Ground-state bootstrap of two coupled Kerr oscillators and one linear mode with two-photon driving

Bosonic modes a, b and c have, with no cut-off on the number of quanta,
  H = a†²a² + a†a − 0.5(a†² + a²) + b†²b² + 4c†c − 0.5(a†b† + ab) − (a†c† + ac).
Bound its lowest eigenvalue E₀ on both sides.

Bounds, including derived ones, are rounded outwards (lower ones down, upper ones up). Widths and growth factors come from the printed numbers.

Means are taken in a ground state, averaged over (a, b, c) → (−a, −b, −c) and complex conjugation, so they are real. The equations of motion are
  [a, H] = 2a†a² − a† + a − 0.5b† − c†
  [b, H] = 2b†b² − 0.5a†
  [c, H] = −a† + 4c
Stationarity, ⟨[O, H]⟩ = 0, gives
  O = a²: 4⟨a†a³⟩ + 4⟨a²⟩ − 2⟨a†a⟩ − ⟨b†a⟩ − 2⟨c†a⟩ − 1 = 0
  O = a†b: −2⟨a†b†a²⟩ + 2⟨b†²ab⟩ − 0.5⟨a²⟩ + ⟨ab⟩ − ⟨b†a⟩ + 0.5⟨b²⟩ + ⟨bc⟩ = 0
  O = ab: 2⟨a†a²b⟩ + 2⟨b†ab²⟩ − 0.5⟨a†a⟩ + ⟨ab⟩ − ⟨b†a⟩ − 0.5⟨b†b⟩ − ⟨c†b⟩ − 0.5 = 0
  O = b²: 4⟨b†b³⟩ − ⟨b†a⟩ + 2⟨b²⟩ = 0
  O = c²: −2⟨c†a⟩ + 8⟨c²⟩ = 0
No operator lowers the ground energy, so ⟨O†[H, O]⟩ ≥ 0:
  O = a: −2⟨a†²a²⟩ + ⟨a²⟩ − ⟨a†a⟩ + 0.5⟨ab⟩ + ⟨ac⟩ ≥ 0
  O = a†: 2⟨a†²a²⟩ − ⟨a²⟩ + 5⟨a†a⟩ − 0.5⟨ab⟩ − ⟨ac⟩ + 1 ≥ 0
  O = b: −2⟨b†²b²⟩ + 0.5⟨ab⟩ ≥ 0
  O = b†: 2⟨b†²b²⟩ − 0.5⟨ab⟩ + 4⟨b†b⟩ ≥ 0
  O = a†a: 2⟨a²⟩ + 0.5⟨ab⟩ + ⟨ac⟩ ≥ 0
  O = a†b: 2⟨a†²b†a²b⟩ − 2⟨a†b†²ab²⟩ + 0.5⟨a†a²b⟩ − ⟨b†a²b⟩ + 5⟨a†b†ab⟩ − 0.5⟨b†ab²⟩ − ⟨b†abc⟩ − 2⟨b†²b²⟩ + ⟨ab⟩ + ⟨b†b⟩ ≥ 0

For a short certificate, H equals −1.13 + Σ v†Gv, where the positive pivots of G's Gaussian elimination show that it is a sum of squares:
  v = (b², a², b†b, 1), G = [0.646, 0, 0, −0.032; 0, 1, 0, −0.43; 0, 0, 0.354, −0.3542; −0.032, −0.43, −0.3542, 0.5745], pivots ≈ 0.65, 1.0, 0.35, 0.034
    v†Gv = a†²a² + b†²b² − 0.43(a†² + a²) − 0.032(b†² + b²) − 0.3544b†b + 0.5745
  v = (c, c†, b, a, b†, a†), G = [3.9565, 0, −0.115, −0.017, −0.011, −0.817; 0, 0.0435, 0.011, −0.183, 0.115, 0.017; −0.115, 0.011, 0.0294, −0.0478, 0.032, 0.0126; −0.017, −0.183, −0.0478, 0.813, −0.5126, −0.07; −0.011, 0.115, 0.032, −0.5126, 0.325, 0.0478; −0.817, 0.017, 0.0126, −0.07, 0.0478, 0.187], pivots ≈ 4.0, 0.044, 0.023, 0.043, 0.0015, 0.0011
    v†Gv = −0.07(a†² + a²) + a†a − 0.5(a†b† + ab) − (a†c† + ac) + 0.032(b†² + b²) + 0.3544b†b + 4c†c + 0.5555
So E₀ ≥ −1.13.

By themselves, squares O†O with O above weight 2 add nothing, since their leading terms can't cancel. They count in the rows that impose both ⟨O†O⟩ ≥ 0 and ⟨O†[H, O]⟩ ≥ 0. The weights are 1 for a and b and 2 for c. The table has the least and greatest ⟨H⟩ that the constraints allow, for all O up to a weight, from exactly checked semidefinite duals. The width between them is relative to 0.431, the best upper bound's gain over the best coherent state, whose energy is about −0.200.

constraints | free moments | lower | upper | width | seconds
squares only | 31 | −0.761 | none | — | 0.04
both, weight 2 | 44 | −0.761 | −0.431 | 0.77 | 0.08
both, weight 3 | 143 | −0.6321 | −0.571 | 0.14 | 2
both, weight 4 | 353 | −0.63074153 | −0.630689 | 1.2×10⁻⁴ | 58

A trial state with 18 oscillator states a mode gives E₀ ≤ −0.63074085. With constraints left out at weight 3, each bound's distance from the opposite end of the best interval, [−0.63074153, −0.63074085], grows by the factor in brackets:

restriction | lower | upper
O above weight 2 only annihilates | −0.760 (×95) | −0.431 (×3.3)
O above weight 2 has at most one creation operator | −0.652 (×16) | −0.493 (×2.3)
no O above weight 2 mixes modes | −0.669 (×28) | −0.469 (×2.7)
⟨O†[H, O]⟩ ≥ 0 only to weight 2, stationarity kept | −0.6392 (×6.2) | −0.471 (×2.7)
⟨O†O⟩ only to weight 2 | −0.730 (×73) | −0.523 (×1.8)

With ⟨H⟩ at most the trial state's energy, the constraints bound other means, beside uncertified values.

mean of | certified at weight 3 | an optimum with squares only
a†a | [0.361, 0.374] | 0.37
b†b | [0.242, 0.290] | 0.55
c†c | [0.04968, 0.05066] | 0.076
a†²a² | [0.1584, 0.1628] | 0.16
a†² + a² | [0.675, 0.690] | 0.78
a†b + b†a | [0.316, 0.344] | 0.40
a†b† + ab | [1.038, 1.059] | 1.22
a†b†ab | [0.283, 0.299] | 0.45

The best coherent state, rounded to a = 0.6, b = 0.5 and c = 0.1, gives E₀ ≤ −0.187. On the Fock states |0, 0, 0⟩, |1, 0, 1⟩, |1, 1, 0⟩, |2, 0, 0⟩, |2, 1, 1⟩,
  H = [0, −1, −0.5, −0.5√2, 0; −1, 5, 0, 0, −0.5√2; −0.5, 0, 1, 0, −√2; −0.5√2, 0, 0, 4, 0; 0, −0.5√2, −√2, 0, 8],
and the vector (1, 0.19, 0.41, 0.16, 0.08) gives E₀ ≤ −0.50. The ratio ⟨a†²a²⟩/⟨a†a⟩² is in [1.13, 1.25], so the quanta are bunched. The covariance of a†a and b†b is positive, in [0.174, 0.212].